A wire with six sharp bends

A hard-walled strip of width 1 has mitred corners. Its centre line comes from infinity, turns 60° left at A, runs 1.5, turns 120° left at B, runs 1.5, turns 75° right at C, runs 1, turns 60° right at D, runs 1, turns 75° left at E, runs 1, turns 45° right at F, and goes on for ever. Bound the eigenvalues λₙ of −∇² below the continuum's edge π².

Bounds are rounded outwards (lower ones down, upper ones up). Gaps and binding energies come from the printed numbers.

Let the two leads start 1/4 beyond the first and last inner corners. Cut each lead off. A hard wall at the cut raises the levels. A Robin wall with the coefficient κ = √(t − ε), where t is that lead's threshold, can only lower any level that lies below the energy ε. With ε at the edge, finite elements (Lehmann–Goerisch from below, Ritz from above) bracket the count:

lead kept, in widths | Robin levels ≥ | hard levels ≤ | count | time
0 | 7.638, 9.045, 10.13 | 7.784, 9.430, 11.22 | 2 | 0.4 s
1/2 | 7.695, 9.137, 10.06 | 7.730, 9.302, 10.80 | 2 | 0.3 s
3/2 | 7.710, 9.194, 9.985 | 7.715, 9.228, 10.39 | 2 | 0.3 s

Putting ε at each level gives the lower bounds below, and trial tails that decay at the rate κ give the upper ones. Binding is the edge minus the upper bound.

n | κ | lower | upper | binding/edge | gap/binding
1 | 1.468 | 7.71227 | 7.71280 | 21.9% | 0.025%
2 | 0.8116 | 9.21037 | 9.21067 | 6.68% | 0.046%

So exactly two levels lie below the edge. By the same method, a lone bend has its lowest level in [9.8208, 9.8210] at 45°, [9.7195, 9.7199] at 60°, [9.5159, 9.5166] at 75° and [7.9131, 7.9186] at 120°. So by the upper bounds λ₁ binds 1.11 times as strongly as the sharpest bend alone. The table gives the trial probabilities (uncertified).

n | AB | BC | CD | DE | EF | both ends
1 | 43.0% | 46.6% | 5.8% | 1.1% | 0.2% | 3.3%
2 | 4.5% | 3.0% | 16.2% | 34.1% | 28.4% | 13.8%